Flux 0 or π in the spinless t–V model on a chain with four-rings and four sites per cell

Spinless fermions move on an infinite one-dimensional lattice with sites A, B, C and D in each cell. Each cell's bonds, with the far end's cell offset in brackets, are of two types:
  α: A–C, B–D, A–C(1), B–D(1)
  β: C–D, C–D(1)
Coordination numbers are 2 for A and B, and 4 for C and D.

  H = Σ_bonds [−t T_ij + V n_i n_j],

with T_ij = c†_i c_j + h.c. and n_i = c†_i c_i. Here t = 1 and V = 0.5. In a second model t has the opposite sign on C–D, in every cell. Which has the lower ground-state energy per site e, at n = 1/8, 1/4, 1/2, 5/8 and 3/4 fermions per site?

Bounds are rounded outwards (lower ones down, upper ones up). Gaps come from the printed numbers.

Only the product of signs around a ring matters. The mean diagonal element of the k-th power of the matrix −t_ij sums closed walks of k steps. For k = 2 to 6 it is 3, 0, 21, 0 and 180 in the first model, and 3, 0, 13, 0 and 60 in the second, so rings of four sites tell them apart.

Lower bounds come from Anderson's argument. In a symmetry-averaged state equivalent terms have equal means, so one cell of H − μ Σ n_i has the same mean as any cluster operator h with the same total coefficient for each type of term. That mean is at least the lowest level of h over all particle numbers. The equivalent sites are A ~ B and C ~ D. In the second model the symmetries may change signs of c, so within a type a hopping on a reversed bond counts with a minus sign. The coefficients are optimized on the sites A0 B0 C0 B1 C1 D1, and then on A0 B0 C0 D0 A1 B1 C1 D1 A2 B2 C2 D2 D3, in 4 s a point. Sites are named by position, so B1 is site B of cell 1. Upper bounds are from matrix-product states of bond dimension up to 56. The gap between the two is given relative to the energy that the upper bound gains over uncorrelated sites, filled at random.

For the first model at n = 1/2, with sites numbered from 1 as listed, the coefficients on six sites, at μ = 0.47, round to
  h = −0.26(T_13 + T_15)/2 − 3.74(T_26 + T_46)/2 − 2(T_36 + T_56)/2 + 0.04(n_1 n_3 + n_1 n_5)/2 + 1.96(n_2 n_6 + n_4 n_6)/2 + (n_3 n_6 + n_5 n_6)/2 − 0.06 n_1 − 0.88(n_2 + n_4)/2 − 0.41(n_3 + n_5)/2 − 0.53 n_6.
With 0, 1, 2, … fermions the lowest levels are about 0.00, −3.46, −3.643, −3.640, −3.640, −3.49, 1.12. The proved minimum gives e ≥ [−3.6427 + 0.47 × 2]/4 ≥ −0.6757. A separate certificate, not shown, has less rounded coefficients, and its own minimum over all particle numbers gives −0.6754.

For the second, the coefficients on six sites, at μ = 0.45, round to
  h = −0.03 T_13 − 0.03 T_15 − 3.94(T_26 + T_46)/2 − T_36 + T_56 − 0.02 n_1 n_3 − 0.01 n_1 n_5 + 2.03(n_2 n_6 + n_4 n_6)/2 + 0.5 n_3 n_6 + 0.5 n_5 n_6 + 0.03 n_1 − 0.93(n_2 + n_4)/2 − 0.17 n_3 − 0.17 n_5 − 0.56 n_6.
The levels are about 0.00, −3.610, −3.606, −3.607, −3.605, −3.562, 1.20. The proved minimum gives e ≥ [−3.6097 + 0.45 × 2]/4 ≥ −0.6775. A separate certificate with less rounded coefficients gives −0.6765.

The table's other lower bounds, including all those on 13 sites, come from separate certificates that are not shown. Unless stated otherwise, what follows uses the better lower bound in each row.
n | model | lower bound, 6 sites | lower bound, 13 sites | upper bound | uncorrelated sites | gap
1/8 | first | −0.4046 | −0.3724 | −0.3616 | 0.0117 | 2.9%
1/8 | second | −0.2889 | −0.2832 | −0.2775 | 0.0117 | 2.0%
1/4 | first | −0.6270 | −0.5439 | −0.5253 | 0.0469 | 3.3%
1/4 | second | −0.5619 | −0.5244 | −0.5147 | 0.0469 | 1.7%
1/2 | first | −0.6754 | −0.6097 | −0.5914 | 0.1875 | 2.3%
1/2 | second | −0.6765 | −0.6549 | −0.6443 | 0.1875 | 1.3%
5/8 | first | −0.5441 | −0.4633 | −0.4377 | 0.2930 | 3.5%
5/8 | second | −0.5991 | −0.5428 | −0.5252 | 0.2930 | 2.2%
3/4 | first | −0.2791 | −0.2118 | −0.1927 | 0.4219 | 3.1%
3/4 | second | −0.2435 | −0.2189 | −0.2097 | 0.4219 | 1.5%

The second energy minus the first lies, at
  n = 1/8: between −0.2832 + 0.3616 = 0.0784 and −0.2775 + 0.3724 = 0.0949, so the first model is lower.
  n = 1/4: between −0.5244 + 0.5253 = 0.0009 and −0.5147 + 0.5439 = 0.0292, so the first model is lower.
  n = 1/2: between −0.6549 + 0.5914 = −0.0635 and −0.6443 + 0.6097 = −0.0346, so the second model is lower.
  n = 5/8: between −0.5428 + 0.4377 = −0.1051 and −0.5252 + 0.4633 = −0.0619, so the second model is lower.
  n = 3/4: between −0.2189 + 0.1927 = −0.0262 and −0.2097 + 0.2118 = 0.0021, so these bounds do not decide. The trial energies differ by −0.017.
The 6-site bounds already decide n = 1/8. By continuity the two energies cross between n = 1/4 and 1/2.